A Schur complement for the quantum dimer model on an open ladder of four rungs

The bonds ⟨ij⟩ are 1–2, 1–3, 2–4, 3–4, 3–5, 4–6, 5–6, 5–7, 6–8, 7–8. The states are the coverings of all sites by disjoint bonds. Each way of re-pairing two dimers has amplitude −t, and adds v to the energy of the covering that allows it. Enclose the lowest eigenvalue E₀ for
  (a) t = 1; v = −3
  (b) t = 1; v = 2

Bounds, including intermediate ones, are rounded outwards (lower ones down, upper ones up). Percentages come from the rounded numbers as printed.

(a) No off-diagonal element is positive, so by Perron–Frobenius some ground state is nonnegative and has every symmetry. Up to the site permutations (1 2)(3 4)(5 6)(7 8) and (1 7)(2 8)(3 5)(4 6), the amplitudes (with their weights) are ψ₁ on [1–2 3–4 5–6 7–8] (1), ψ₂ on [1–2 3–4 5–7 6–8] (2), ψ₃ on [1–2 3–5 4–6 7–8] (1), ψ₄ on [1–3 2–4 5–7 6–8] (1). The weight w counts the configurations that share an amplitude. H is symmetric for the squared norm Σ wψ², and ⟨H⟩ = Σ wψ(Hψ)/Σ wψ². On the amplitudes, H acts as
  (Hψ)₁ = −9ψ₁ − 2ψ₂ − ψ₃
  (Hψ)₂ = −ψ₁ − 6ψ₂ − ψ₄
  (Hψ)₃ = −ψ₁ − 3ψ₃
  (Hψ)₄ = −2ψ₂ − 6ψ₄

Single out ψ₁, which has the lowest diagonal entry. Call its index a, and write Hₐₖ for the coefficient of ψₖ in (Hψ)ₐ. The block Q of the other amplitudes has no positive off-diagonal element. So for any positive vector u, it exceeds the diagonal matrix of the ratios dₖ = (Qu)ₖ/uₖ by a sum of squares. Eliminating those amplitudes then proves H ≥ E, if E is below every dₖ and Σₖ HₐₖHₖₐ/(dₖ − E) ≤ Hₐₐ − E. With u = (1, …, 1) the ratios are −7, −3, −8, and E = −9.85 passes:
  2/(−7 + 9.85) + 1/(−3 + 9.85) ≤ 0.8478 ≤ −9 + 9.85 = 0.85.

With u = (4, 2, 3) the ratios are −27/4, −3, −26/3, and E = −9.81 passes:
  2/(−27/4 + 9.81) + 1/(−3 + 9.81) ≤ 0.8005 ≤ −9 + 9.81 = 0.81.

For an upper bound, ψ = (13, 4, 2, 2) has Hψ = (−127, −39, −19, −20) and ⟨H⟩ = (−1651 − 312 − 38 − 40)/(169 + 32 + 4 + 4) = −2041/209 ≤ −9.7655. Second-order perturbation theory, Hₐₐ − Σₖ HₐₖHₖₐ/(Hₖₖ − Hₐₐ), gives −9 − 2/3 − 1/6 ≈ −9.833, provably too low.

Hence −9.81 ≤ E₀ ≤ −9.7655, a gap of 5.8% of the trial energy's depth below the best unsymmetrized configuration (at −9). Numerically (uncertified) E₀ ≈ −9.7660, so the lower bound has 99% of the slack.

(b) Now
  (Hψ)₁ = 6ψ₁ − 2ψ₂ − ψ₃
  (Hψ)₂ = −ψ₁ + 4ψ₂ − ψ₄
  (Hψ)₃ = −ψ₁ + 2ψ₃
  (Hψ)₄ = −2ψ₂ + 4ψ₄

Single out ψ₃. With u = (1, …, 1) the ratios are 4, 2, 2, and E = 1.58 passes:
  1/(4 − 1.58) ≤ 0.4133 ≤ 2 − 1.58 = 0.42.

With u = (4, 3, 3) the ratios are 9/2, 5/3, 2, and E = 1.64 passes:
  1/(9/2 − 1.64) ≤ 0.3497 ≤ 2 − 1.64 = 0.36.

For an upper bound, ψ = (9, 6, 26, 5) has Hψ = (16, 10, 43, 8) and ⟨H⟩ = (144 + 120 + 1118 + 40)/(81 + 72 + 676 + 25) = 711/427 ≤ 1.6652. Second-order perturbation theory gives 2 − 1/4 = 1.75, provably too high.

Hence 1.64 ≤ E₀ ≤ 1.6652, a gap of 7.5% of the trial energy's depth below the best unsymmetrized configuration (at 2). Numerically E₀ ≈ 1.6647, so the lower bound has 98% of the slack.